Cutting the dianion of [30]annulene into fragments: lower bounds in the Hubbard model

The neutral parent is C₃₀H₃₀, with the SMILES C1=CC=CC=CC=CC=CC=CC=CC=CC=CC=CC=CC=CC=CC=CC=C1. Its 30 carbons, numbered in that order, have one π orbital each, and the 30 bonds are 1–2–…–30 and 1–30. The Hamiltonian is H = −t Σ hᵢⱼ + U Σ nᵢ↑nᵢ↓, where hᵢⱼ = Σσ (c†ᵢσ cⱼσ + h.c.) hops along a bond. Here t = 1 and U = 4, so energies are in units of t.

We bound E₀, the lowest energy of this finite lattice model with 32 π electrons, using interacting pieces of at most four atoms.

Bounds are rounded outwards (lower ones down, upper ones up). Gaps and percentages come from the printed numbers.

From above, the best determinant found, which breaks spin symmetry with |n↑ − n↓| up to 0.77, gives −7.727 and a matrix-product state of bond dimension 300 gives E₀ ≤ −11.753, with a hopping energy of −30.4. For a lower bound, put xᵢ = nᵢ − 1 and qᵢ = xᵢ²/2. Since Σxᵢ = 2, the on-site terms equal 4Σqᵢ + 4, and any multiple μ(Σxᵢ − 2) can be subtracted. If H is cut into pieces, E₀ is at least the sum of their lowest eigenvalues, each taken over all electron numbers N and spins S (Anderson's bound).

Start with the stars (an atom and its neighbours). Each term is shared equally among those of the 30 pieces that contain it. Here μ = 1.2, which leaves a constant of 6.4. Like pieces share a row.

piece | how many | N, S | energy ≥
−0.5(h₁₂ + h₂₃) + (4/3)(q₁ + q₂ + q₃) − 0.4(x₁ + x₂ + x₃) | 30 | 4, 0 | −0.817

So E₀ ≥ 6.4 − 30×0.817 = −18.110. The pieces' ground states disagree: ⟨q₁⟩ is 0.203 in {1, 2, 30} but 0.225 in {1, 29, 30} (the symmetry-averaged trial state has 0.122). Moving a little of a term to the piece where it contributes the higher energy raises the sum.

The next table tunes the shares, then adds a free-electron piece that spans the whole graph (its minimum is −Σ|one-electron levels|), and then lets overlapping pieces trade terms Sᵢ·Sⱼ, xᵢxⱼ and longer hops that cancel in the sum. Each entry has its own tuned μ.

pieces | how many | atoms in each | equal | tuned | free piece | trades | gap/hopping energy | seconds
bonds | 30 | 2 | −28.14 | −28.14 | −23.59 | −23.59 | 39% | 0.3
stars | 30 | 3 | −17.54 | −16.56 | −16.56 | −16.55 | 16% | 0.5
connected sets of four | 30 | 4 | −16.72 | −14.88 | −14.88 | −14.60 | 9.4% | 1.1

For the connected sets of four, the three steps remove 37%, 0% and 6% of the equal shares' gap.

Here is a whole certificate on the connected sets of four, with the shares from the column “tuned” rounded. Here μ = 1, which leaves a constant of 6. Copies are images under the symmetries of H. A piece's slack is its mean in the symmetry-averaged trial state less its bound.

piece | copies | N, S | energy ≥ | slack
−0.25(h₁₂ + h₃₄) − 0.5h₂₃ + 0.35(q₁ + q₄) + 1.65(q₂ + q₃) − 0.15(x₁ + x₄) − 0.35(x₂ + x₃) | 30 | 5, 1/2 | −0.705 | 0.113

So E₀ ≥ 6 − 30×0.705 = −15.150. The best entry in the table of all the cuts gives −14.60 ≤ E₀ ≤ −11.753.